Choosing N-representability conditions beyond P, Q and G: 10 electrons in 7 orbitals of the molecule N=CN=CN

The molecule C₂H₅N₃ (SMILES N=CN=CN, with its heavy atoms numbered from the left). Bond lengths in Å: C2–N3 1.36; N3–C4 1.27. We keep 10 electrons in 7 localized RHF/6-31G* orbitals, and freeze the other 28. Filled in the mean field: 1 = σ(C2–N3), 2 = sp(N3), 3 = sp(N1), 4 = p(N5), 5 = π(N3–C4). Empty: 6 = π*(N3–C4), 7 = σ*(C2–N3).

H = Σ h_pq E_pq + ½ Σ (pq|rs)(E_pq E_rs − δ_qr E_ps), where E_pq = a_p†a_q + b_p†b_q, and a and b annihilate up and down electrons. Our bounds are for this finite model, defined by these rounded integrals, with h_pq = h_qp, (pq|rs) = (qp|rs) = (rs|pq) and all others zero. Repulsion integrals under 10 were replaced by their mean field. All energies are in millihartree.
h11 = −4580, h22 = −4033, h33 = −2749, h44 = −2712, h55 = −3786, h66 = −3110, h77 = −3291, h12 = −159, h13 = −7, h15 = 15, h17 = 430, h23 = −14, h24 = −11, h26 = −18, h27 = 54, h34 = 6, h35 = −18, h36 = 12, h37 = 121, h45 = 44, h46 = 215, h56 = −480, h67 = 20
(11|11) = 802, (11|22) = 524, (11|33) = 254, (11|44) = 197, (11|55) = 485, (11|66) = 390, (11|77) = 709, (22|22) = 697, (22|33) = 191, (22|44) = 232, (22|55) = 499, (22|66) = 417, (22|77) = 504, (33|33) = 738, (33|44) = 119, (33|55) = 189, (33|66) = 169, (33|77) = 287, (44|44) = 613, (44|55) = 264, (44|66) = 355, (44|77) = 191, (55|55) = 524, (55|66) = 468, (55|77) = 453, (66|66) = 509, (66|77) = 368, (77|77) = 691
(12|12) = 37, (15|15) = 36, (16|16) = 19, (17|17) = 165, (25|25) = 37, (26|26) = 25, (27|27) = 29, (37|37) = 15, (45|45) = 10, (46|46) = 56, (56|56) = 125, (57|57) = 18, (67|67) = 13
(11|12) = 10, (11|13) = 12, (11|17) = −50, (11|27) = −36, (11|37) = −44, (11|45) = −31, (11|46) = −51, (11|56) = 132, (22|12) = 40, (22|13) = 15, (22|17) = −123, (22|26) = 18, (22|37) = −31, (22|45) = −26, (22|46) = −48, (22|56) = 133, (33|17) = 39, (33|27) = −11, (33|36) = −12, (33|37) = 66, (33|46) = −15, (33|56) = 20, (44|17) = −26, (44|27) = 12, (44|46) = 99, (44|56) = −52, (55|13) = 11, (55|17) = −100, (55|37) = −27, (55|45) = −10, (55|46) = −58, (55|56) = 66, (66|17) = −81, (66|37) = −21, (66|45) = 13, (66|46) = −44, (66|56) = −22, (77|17) = −21, (77|27) = −30, (77|37) = −37, (77|45) = −28, (77|46) = −47, (77|56) = 123
(12|17) = −16, (12|27) = −21, (12|56) = 18, (13|17) = −16, (15|16) = 24, (15|25) = 15, (15|26) = 15, (15|57) = −18, (15|67) = −18, (16|25) = 13, (16|26) = 12, (16|57) = −15, (16|67) = −15, (17|46) = 13, (17|56) = −48, (25|26) = 27, (26|56) = 11, (27|56) = −10, (37|56) = −10, (45|56) = −32, (57|67) = 14

How cheaply can we bound the energy E of the lowest singlet to within 0.07? The variational 2-RDM (two-electron reduced density matrix) lower bound, or bootstrap, is a semidefinite program. Its unknowns are the one- and two-body moments (expectation values), and it minimizes ⟨H⟩ under conditions that the true state meets. The moments that it finds, the minimizer, need not be those of any state. They can be taken real, and averaged over spin rotations. We start with the sum rules ⟨N⟩ = 10, ⟨E_pq N⟩ = 10⟨E_pq⟩ and ⟨S²⟩ = 0, and with ⟨O†O⟩ ≥ 0 for every O that removes two electrons (the P condition), adds two (Q) or moves one (G). At each step we try further conditions, going on to larger ones, up to a limit, if none gains much. We shortlist them by their results, and from that list keep the cheapest that meets the target, or else the cheapest that gains at least nine tenths as much as the best.

For orbital 1, say, n1 = E11, m1 = 2 − n1, S1 is its spin, and s1 and d1 project on single and double occupation. A configuration lists the number of electrons in each orbital. The upper bound comes from a trial state, here the lowest singlet eigenvector, at −20807.053. Its main configurations, with their weights rounded down, are 2222200 96.9%, 2222020 1.8%, 0222202 0.44%, 1222111 0.18%, 2220220 0.18%, 2222110 0.13%. Numbers are computed in floating point unless they are called proved. Proved bounds are rounded outwards. Unproved energies and gains can be off by 1 in their last digit, as we round them so that they add up. Working uses the printed numbers, an expectation value given without working uses the unrounded moments, and a 0 may be a small number rounded.

Step 1. P, Q and G give −20808.755, which leaves a gap of 1.702. We show a few of the moments, rounded, in units of 10⁻⁴. We mostly pick ones that differ a lot from the trial state's, or that a test below depends on.
moment | meaning | trial state | minimizer
d7 | σ*(C2–N3) doubly occupied | 50 | 58
m1n6 | holes in σ(C2–N3) times electrons in π*(N3–C4) | 28 | 74
n6n7 | electrons in π*(N3–C4) times electrons in σ*(C2–N3) | 29 | 95
S5·S7 | spin correlation of π(N3–C4) and σ*(C2–N3) | 4 | 8
E71² | a pair from σ(C2–N3) to σ*(C2–N3) | −1354 | −1420
E61E75 | electrons from σ(C2–N3) to π*(N3–C4) and from π(N3–C4) to σ*(C2–N3) | 58 | 191
E75E16 | electrons from π(N3–C4) to σ*(C2–N3) and from π*(N3–C4) to σ(C2–N3) | 0 | 11
Against the trial state, the minimizer changes the terms of H that move no electrons by +2.14. Among the others, it saves most on moving a pair from σ(C2–N3) to σ*(C2–N3) (−1.08), then two electrons from σ(C2–N3) and π(N3–C4) to π*(N3–C4) and σ*(C2–N3) (−0.61), then a pair from π(N3–C4) to π*(N3–C4) (−0.51).
With K = n6 + n7 electrons excited, ⟨K(K − 1)⟩/⟨K⟩ would be 1 for double excitations alone. It is 1.00 in the trial state and 1.21 in the minimizer, whose excitations come in larger bunches.

Erdahl's T1 condition is ⟨O†O + OO†⟩ ≥ 0 for any sum O of products of three annihilators. The three-body terms cancel. T2 is like T1, but for products of a creator followed by two annihilators. The negative eigenvalues of the whole T1 matrix, over spin orbitals, add up to −120 in those units, with most weight on products of the orbitals 157 (21%), 566 (12%), 567 (10%) and 177 (9%). Those of T2 add up to −1149, led by 6†17 (6%), 7†17 (4%), 7†67 (4%) and 5†56 (4%).

To find the numbered tests, we scan thousands of simple inequalities at the minimizer, and pick a few that it breaks, favouring short ones with a large estimated gain. For contrast, we sometimes add one that it meets.

(1) The spin of π(N3–C4) can couple to σ*(C2–N3) only while that holds one electron, and S5·S7 is −¾ in a singlet and ¼ in a triplet. So S5·S7 ≤ ¼ s7.
⟨¼ s7 − S5·S7⟩ = ¼(16) − 8 = −4, which is impossible. The trial state gives 1.5. Mixing in 4/5.5 ≈ 73% of the trial state would repair it, so alone it can close at most that much of the gap.

(2) This tests the amplitude for moving two electrons from π(N3–C4) and π*(N3–C4) to σ(C2–N3) and σ*(C2–N3) with the T2 operators u = E75a7, v = E61a7 and w = n7a5, writing (u,v) for ⟨u†v + vu†⟩.
(u,u) = ⟨n7 − d7 − 2 S5·S7⟩ = 132 − 58 − 2(8) = 58
(v,v) = ⟨n7 + ½ m1n6 − ½ m1n7 − ½ n6n7 − 2 S1·S6⟩ = 132 + ½(74) − ½(232) − ½(95) − 2(3) = −0.5, which is already impossible
(w,w) = ⟨n7 + 2 d7⟩ = 132 + 2(58) = 248
(u,v) = ⟨E75E16⟩ = 11
(u,w) = ⟨−½ n7 − d7⟩ = −½(132) − 58 = −124
(v,w) = ⟨−½ E75E16⟩ = −½(11) = −5.5
For O = 2u − v + w, (O,O) = 4(58) + (−0.5) + 248 − 4(11) + 4(−124) − 2(−5.5) = −49.5, which is impossible. The trial state gives 45. So alone it can close at most 49.5/94.5 ≈ 52% of the gap.

Braces limit O to some orbitals. Three sets in braces give the orbitals for each of O's three factors. Doublet or quartet limits O to that spin. We can ask that a few orbitals have a positive reduced density matrix, with only the electron numbers and spins that the other orbitals can complete. Its higher moments are new unknowns, shared with any other condition on those orbitals.
A condition's cost is its number of Lagrange multipliers: one for an equation or inequality, and r(r + 1)/2 for each spin block with r rows, which makes 3724 for P, Q and G. Its least eigenvalue is that of its matrix at the current minimizer, in the moments' units, with a row for each distinct product of operators. Its gain is the rise in the bound when we add it and solve again. A density matrix has a row for each allowed state. Higher moments are chosen to make the least eigenvalue as large as possible, even where kept conditions share them.
To search for good orbitals for a type of condition, we estimate the gains of many choices, solve with up to three of the most promising, and list the best. Other candidates may just take the orbitals of a numbered test. In all we solve with 15 conditions, and list 8.
condition | cost | least eigenvalue | gain
(2) alone | 1 | – | 0.091
(1) alone | 1 | – | 0.041
density matrix of {5,7} | 15 | −1.9 | 0.041
T1 on {1,2,7} | 37 | −3.8 | 0.110
density matrix of {1,5,7} | 91 | −0.62 | 0.314
quartet T1 on {1,2,3,4,5,6} | 210 | 8.4 | 0.000
quartet T2 on {1,4,5,6}†{1,6,7}{5,6,7} | 300 | −8.8 | 0.616
T1 on {1,7}{1,2,6}{1,2,5,7} | 423 | −9.1 | 0.328
We keep quartet T2 on {1,4,5,6}†{1,6,7}{5,6,7}, and the gap falls to 1.086.

Step 2.
moment | meaning | trial state | minimizer
m1n6 | holes in σ(C2–N3) times electrons in π*(N3–C4) | 28 | 64
m1n7 | holes in σ(C2–N3) times electrons in σ*(C2–N3) | 207 | 222
n6n7 | electrons in π*(N3–C4) times electrons in σ*(C2–N3) | 29 | 82
S5·S7 | spin correlation of π(N3–C4) and σ*(C2–N3) | 4 | 7
E61E75 | electrons from σ(C2–N3) to π*(N3–C4) and from π(N3–C4) to σ*(C2–N3) | 58 | 151
⟨K(K − 1)⟩/⟨K⟩ is 1.17, against 1.00 in the trial state.

The negative eigenvalues of T1 add up to −58, led by 117 (16%), 177 (15%), 157 (14%) and 566 (13%). Those of T2 add up to −871, led by 6†17 (5%), 7†17 (4%), 7†67 (4%) and 5†17 (4%).

(3) This tests the amplitude for moving two electrons from σ(C2–N3) and sp(N3) to π(N3–C4) with the T2 operators u = E57a1, v = E25a7 and w = E27a5.
(u,u) = ⟨m1 − ½ m1m5 − ½ m1n7 + ½ m5n7 − 2 S5·S7⟩ = 119 − ½(33) − ½(222) + ½(41) − 2(7) = −2, which is already impossible
(v,v) = ⟨m5 − ½ m2m5 + ½ m2n7 − ½ m5n7 − 2 S2·S5⟩ = 429 − ½(12) + ½(30) − ½(41) − 2(−1) = 419.5
(w,w) = ⟨m5 − ½ m2m5 + ½ m2n7 − ½ m5n7 − 2 S2·S7⟩ = 429 − ½(12) + ½(30) − ½(41) − 2(0) = 417.5
(u,v) = ⟨−½ E51E52⟩ = −½(31) = −15.5
(u,w) = ⟨−½ E51E52⟩ = −½(31) = −15.5
(v,w) = ⟨−½ m5 + ¼ m2m5 − ¼ m2n7 + ¼ m5n7 + S2·S5 + S2·S7 − S5·S7⟩ = −½(429) + ¼(12) − ¼(30) + ¼(41) + (−1) + 0 − 7 ≈ −217
For O = 14u + v + w, (O,O) = 196(−2) + 419.5 + 417.5 + 28(−15.5) + 28(−15.5) + 2(−217) = −857, which is impossible. The trial state gives 1168. So alone it can close at most 857/2025 ≈ 42% of the gap.

We solve with 9 conditions, and list 6.
condition | cost | least eigenvalue | gain
(3) alone | 1 | – | 0.013
T2 on {2,5}†{7}{1,5} | 46 | −2.7 | 0.017
density matrix of {1,2,7} | 91 | −0.49 | 0.222
T1 on {1,7}{1,2,3}{2,3,7} | 181 | −4.7 | 0.195
density matrices of {1,2,5}, {1,2,7} and {5,6,7} | 273 | −0.49 | 0.343
quartet T2 on {2,5,6,7}†{1,6,7}{5,6,7} | 300 | −5.3 | 0.166
We keep the density matrices of {1,2,5}, {1,2,7} and {5,6,7}, and the gap falls to 0.743.

Step 3. The unit is now 10⁻⁵.
moment | meaning | trial state | minimizer
m1m4 | holes in σ(C2–N3) times holes in p(N5) | 26 | 165
m4n7 | holes in p(N5) times electrons in σ*(C2–N3) | 27 | 199
n6n7 | electrons in π*(N3–C4) times electrons in σ*(C2–N3) | 287 | 633
E61E62 | electrons from σ(C2–N3) to π*(N3–C4) and from sp(N3) to π*(N3–C4) | −927 | −1801
E61E75 | electrons from σ(C2–N3) to π*(N3–C4) and from π(N3–C4) to σ*(C2–N3) | 579 | 1319

The negative eigenvalues of T1 add up to −320, led by 566 (22%), 177 (13%), 167 (11%) and 117 (8%). Those of T2 add up to −5518, led by 6†17 (5%), 5†56 (4%), 5†17 (3%) and 4†56 (3%).

(4) The spin of sp(N1) can't pair fully with π*(N3–C4) and σ*(C2–N3) at once. They have spin j ≤ 1, and its product with a spin ½ is at least −(j + 1)/2. So S3·(S6 + S7) ≥ −s3.
⟨s3 + S3·S6 + S3·S7⟩ = 31 + (−9) + (−19) = 3, so it holds. The trial state gives 6.6.

We solve with 21 conditions, and list 10.
condition | cost | least eigenvalue | gain
density matrix of {1,2,7} | 91 | 0.03 | 0.000
density matrix of {3,6,7} | 91 | −0.36 | 0.009
density matrix of {1,4,5} | 91 | −1.8 | 0.010
quartet T1 on {1,2,3,4,5,6} | 210 | 58 | 0.000
quartet T2 on {1,2,5,6}†{1,6,7}{5,6,7} | 300 | −14 | 0.050
T1 on {1}{2,5,7}{1,2,3,5,6,7} | 345 | −6.9 | 0.004
density matrix of {1,5,6,7} | 507 | −3.2 | 0.333
quartet T1 | 630 | 16 | 0.000
quartet T2 on {1,2,5,7}†{1,5,6,7}{2,5,6,7} | 820 | −27 | 0.200
T1 on {1,2,3,6,7} | 875 | −13 | 0.026
The last addition has cut the gain of the density matrix of {1,2,7} from 0.222 to 0.000. We keep the density matrix of {1,5,6,7}, and the gap falls to 0.410.

Step 4. The unit is now 10⁻⁴.
moment | meaning | trial state | minimizer
n7 | electrons in σ*(C2–N3) | 123 | 128
m2n7 | holes in sp(N3) times electrons in σ*(C2–N3) | 10 | 18
n6n7 | electrons in π*(N3–C4) times electrons in σ*(C2–N3) | 29 | 45
E61E62 | electrons from σ(C2–N3) to π*(N3–C4) and from sp(N3) to π*(N3–C4) | −93 | −148
E71E65 | electrons from σ(C2–N3) to σ*(C2–N3) and from π(N3–C4) to π*(N3–C4) | 701 | 725
Against the trial state, the minimizer changes the terms of H that move no electrons by +0.88. Among the others, it saves most on moving two electrons from σ(C2–N3) and π(N3–C4) to π*(N3–C4) and σ*(C2–N3) (−0.23), then two electrons from σ(C2–N3) and sp(N3) to π*(N3–C4) (−0.13), then a pair from σ(C2–N3) to σ*(C2–N3) (−0.13).

The negative eigenvalues of T1 add up to −20, led by 566 (25%), 466 (19%), 266 (14%) and 277 (10%). Those of T2 add up to −318, led by 6†17 (3%), 5†56 (3%), 4†27 (3%) and 5†57 (3%).

T2′ extends T2 by letting each of its two squares add its own single annihilators, on any of the same orbitals, to O.
We solve with 14 conditions, and list 7.
condition | cost | least eigenvalue | gain
quartet T2 on {2,6}†{1,5,6,7}{2,5,6,7} | 210 | −0.89 | 0.015
density matrix of {1,2,6,7} | 507 | −0.21 | 0.165
quartet T1 | 630 | 1.2 | 0.000
quartet T2 on {1,2,5,7}†{1,5,6,7}{2,5,6,7} | 820 | −1.7 | 0.074
T1 on {1,2,4,5,6} | 875 | −2.0 | 0.029
T2′ on {1,2,4,5}†{6,7}{1,2,5} | 2130 | −0.97 | 0.027
T1 on {1,2,4,5,6,7} | 2695 | −2.9 | 0.060
We keep the density matrix of {1,2,6,7}, and the gap falls to 0.245.

Step 5. The unit is now 10⁻⁵.
moment | meaning | trial state | minimizer
n6 | electrons in π*(N3–C4) | 4725 | 4776
n7 | electrons in σ*(C2–N3) | 1227 | 1258
n6n7 | electrons in π*(N3–C4) times electrons in σ*(C2–N3) | 287 | 341
E65² | a pair from π(N3–C4) to π*(N3–C4) | −27294 | −27372
E71E65 | electrons from σ(C2–N3) to σ*(C2–N3) and from π(N3–C4) to π*(N3–C4) | 7007 | 7269

The negative eigenvalues of T1 add up to −49, led by 566 (25%), 567 (21%), 177 (16%) and 466 (11%). Those of T2 add up to −1225, led by 5†56 (7%), 4†56 (3%), 5†57 (3%) and 7†67 (3%).

We solve with 7 conditions, and list 5.
condition | cost | least eigenvalue | gain
density matrix of {1,2,3,7} | 507 | −0.40 | 0.018
quartet T1 | 630 | 4.3 | 0.000
quartet T2 on {1,2,5,7}†{1,5,6,7}{2,5,6,7} | 820 | −4.5 | 0.012
quartet T2 on {1,2,3,4,5,6,7}†{1,4,5,6,7}{2,4,5,6,7} | 5565 | −14 | 0.079
all of T1 | 6958 | −7.7 | 0.025
We keep quartet T2 on {1,2,3,4,5,6,7}†{1,4,5,6,7}{2,4,5,6,7}, and the gap falls to 0.166.

Step 6.
moment | meaning | trial state | minimizer
m3 | holes in sp(N1) | 24 | 34
n7 | electrons in σ*(C2–N3) | 1227 | 1249
m3n6 | holes in sp(N1) times electrons in π*(N3–C4) | 19 | 38
E71E65 | electrons from σ(C2–N3) to σ*(C2–N3) and from π(N3–C4) to π*(N3–C4) | 7007 | 7216
E73E65 | electrons from sp(N1) to σ*(C2–N3) and from π(N3–C4) to π*(N3–C4) | 2452 | 2798

The negative eigenvalues of T1 add up to −19, led by 567 (29%), 177 (24%), 377 (20%) and 277 (8%). Those of T2 add up to −518, led by 5†56 (10%), 6†56 (5%), 5†36 (4%) and 5†57 (4%).

We solve with 8 conditions, and list 7.
condition | cost | least eigenvalue | gain
density matrices of {1,2,3}, {1,2,4}, {1,3,4} and {1,3,5} | 364 | −0.02 | 0.000
density matrix of {1,2,3,7} | 507 | −0.20 | 0.008
quartet T2 on {2,3,4,5,6,7}†{1,3,5,6,7}{2,3,5,6,7} | 4095 | −6.3 | 0.035
all of T1 | 6958 | −5.2 | 0.016
T2′ on {1,2,3,5,7} | 10455 | −2.5 | 0.004
T2 on {1,2,3,4,5,6,7}†{4,5,6,7}{3,4,5,6,7} | 16681 | −6.4 | 0.012
T2 on {1,2,3,5,6,7}†{2,5,6,7}{1,2,3,4,6,7} | 33381 | −23 | 0.074
We keep T2 on {1,2,3,5,6,7}†{2,5,6,7}{1,2,3,4,6,7}, and the gap falls to 0.092.

In one more step we solve with 3 conditions, but find none that narrows the gap, so we stop.

These six additions cost 40533, and fall short of the target. Leaving out each addition in turn would lose 0.000, 0.000, 0.019, 0.014, 0.010 and 0.074. For comparison, P, Q and G would leave 0.738 with all of T1 at a cost of 6958, or 0.011 with all of T2′ at a cost of 74781.

For the conditions that we kept, the Lagrange multipliers write H as a constant plus terms with nonnegative expectation values (a sum-of-squares certificate, too long to print). Rounding them and the trial state, checking in exact arithmetic and rounding the result outwards proves −20807.146 ≤ E ≤ −20807.052.
Evaluating the certificate in the trial state shows where the remaining gap is, rounded so as to add up: 0.007 in P, 0.009 in Q, 0.041 in G, 0.005 in the density matrix of {1,5,6,7}, 0.004 in the density matrix of {1,2,6,7}, 0.008 in quartet T2 on {1,2,3,4,5,6,7}†{1,4,5,6,7}{2,4,5,6,7} and 0.018 in T2 on {1,2,3,5,6,7}†{2,5,6,7}{1,2,3,4,6,7}. The other conditions have under 0.001 each.